A particle in a polyomino of 13 squares

A · · B · ·
C D E F G ·
H I J K L M

A to M are unit squares. Bound the lowest eigenvalue λ of the continuum −∇² in the lettered region, with ψ = 0 on its walls. Where is the coarse lower bound's slack?

Bounds are rounded outwards (lower ones down, upper ones up). Gaps come from the printed bounds.

Enlarging the region lowers λ, so the enclosing 6×3 box gives λ ≥ π²(1/36 + 1/9) ≥ 1.370. Rounding it into a disc of the same area 13 also lowers it (Faber–Krahn), so λ ≥ 2.4048²π/13 ≥ 1.397. Along a wall-to-wall chord of length ℓ, the kinetic energy is at least π²/ℓ² per unit probability. Summed over the axis-parallel chords through a point, 1/ℓ² is 1/36 + 1/9 = 5/36 in H and K; 1/25 + 1/9 = 34/225 in C and F; 1/36 + 1/4 = 5/18 in I, J and L; 1/25 + 1/4 = 29/100 in D, E and G; 1/36 + 1 = 37/36 in M; 1/9 + 1 = 10/9 in A and B. So λ ≥ 5π²/36 ≥ 1.370.

The inscribed 5×2 rectangle CDEFGHIJKL gives λ ≤ 29π²/100 ≤ 2.863. A better trial state mixes the normalized ground states of three rectangles, each extended by zero: u₁ on CDEFGHIJKL (5×2, level 2.863), u₂ on ACH (1×3, level 10.97) and u₃ on BFK (1×3, level 10.97). Where they overlap, (∫uᵢuⱼ, ∫∇uᵢ·∇uⱼ) is (0.141, 0.211) for u₁u₂; (0.369, 0.552) for u₁u₃. These are rounded to the safe side, and ψ = 50u₁ + u₂ + 3u₃ has ∫ψ² ≥ 2634.8 and ∫|∇ψ|² ≤ 7453.9, so λ ≤ 2.830.

Hersch's method gives each shared edge its own number p, and adds p∫ψ² over that edge to the energy on one side and −p∫ψ² on the other, which changes nothing in total. Each square then separates into intervals with these Robin coefficients at their ends (∞ at walls), and λ is at least the lowest square's level. The table gives each interval's two coefficients and its ground state, with rounded constants and coordinates measured within the square, and adds up the exact levels, each rounded down.

square | x ends: ground state | y ends: ground state | level ≥
A | (∞, ∞): sin(πx) | (−2.71, ∞): sinh(2.68(1−y)) | 9.869 − 7.209 = 2.660
B | (∞, ∞): sin(πx) | (−2.71, ∞): sinh(2.68(1−y)) | 9.869 − 7.209 = 2.660
C | (∞, −0.58): sin(1.08x) | (0.08, 2.71): sin(1.22(1−y) + 0.42) | 1.159 + 1.476 = 2.635
D | (0.58, −0.32): sin(0.262x + 0.42) | (0.04, ∞): sin(1.60(1−y)) | 0.068 + 2.546 = 2.614
E | (0.32, −0.28): sinh(0.221x + 0.85) | (0.1, ∞): sin(1.63(1−y)) | −0.049 + 2.663 = 2.614
F | (0.28, 0.96): cos(1.02x − 0.27) | (0.15, 2.71): sin(1.26(1−y) + 0.43) | 1.043 + 1.576 = 2.619
G | (−0.96, ∞): sin(0.345(1−x)) | (0.02, ∞): sin(1.58(1−y)) | 0.119 + 2.507 = 2.626
H | (∞, −0.89): sin(0.568x) | (∞, −0.08): sin(1.52y) | 0.322 + 2.304 = 2.626
I | (0.89, −0.33): sin(0.473x + 0.49) | (∞, −0.04): sin(1.54y) | 0.223 + 2.386 = 2.609
J | (0.33, 0.05): cos(0.592x − 0.51) | (∞, −0.1): sin(1.50y) | 0.350 + 2.263 = 2.613
K | (−0.05, 0.64): cos(0.681x + 0.073) | (∞, −0.15): sin(1.47y) | 0.463 + 2.158 = 2.621
L | (−0.64, 2.71): sin(0.444(1−x) + 0.16) | (∞, −0.02): sin(1.56y) | 0.197 + 2.427 = 2.624
M | (−2.71, ∞): sinh(2.68(1−x)) | (∞, ∞): sin(πy) | −7.209 + 9.869 = 2.660

Hence λ ≥ 2.609, set by I. Subdividing tightens this. Each row below uses the optimal p on its grid for the lower bound, and Rayleigh–Ritz with piecewise biquadratic functions for the upper one. Graded parts grow as 1:3:5:… from both ends.

parts per side | numbers p | functions | lower | upper | gap/upper | time
1 | 16 | 33 | 2.618 | 2.742 | 4.5% | 9 ms
2 equal | 84 | 169 | 2.647 | 2.717 | 2.6% | 20 ms
4 equal | 376 | 753 | 2.676 | 2.710 | 1.3% | 40 ms
8 equal | 1584 | 3169 | 2.692 | 2.707 | 0.55% | 0.2 s
8 graded | 1584 | 3169 | 2.6989 | 2.7058 | 0.26% | 0.2 s
16 graded | 6496 | 12993 | 2.7035 | 2.7055 | 0.074% | 0.8 s

The certificate's 2.609 closes 93% of the gap between Faber–Krahn's 1.397 and the upper bound 2.7055.

With undivided squares, the best p makes all 13 levels equal, and their Lagrange multipliers act as probabilities. On the best trial state the 13 inequalities have a total slack of 2.7055 − 2.618 ≈ 0.088. The shares, uncertified, are:

square | multiplier | trial probability | slack
F | 21.2% | 18.6% | 58.6%
E | 17.5% | 18.1% | 8.3%
J | 16.1% | 17.1% | 0.3%
K | 14.1% | 14.4% | 0.4%
D | 8.9% | 10.1% | 1.2%
I | 8.7% | 9.8% | 0.2%
G | 4.4% | 3.7% | 5.0%
L | 4.3% | 3.6% | 9.3%
C | 2.1% | 2.2% | 9.2%
H | 1.5% | 1.8% | <0.1%
B | 1.0% | 0.5% | 5.3%
M | 0.1% | 0.1% | 1.1%
A | 0.1% | <0.1% | 1.1%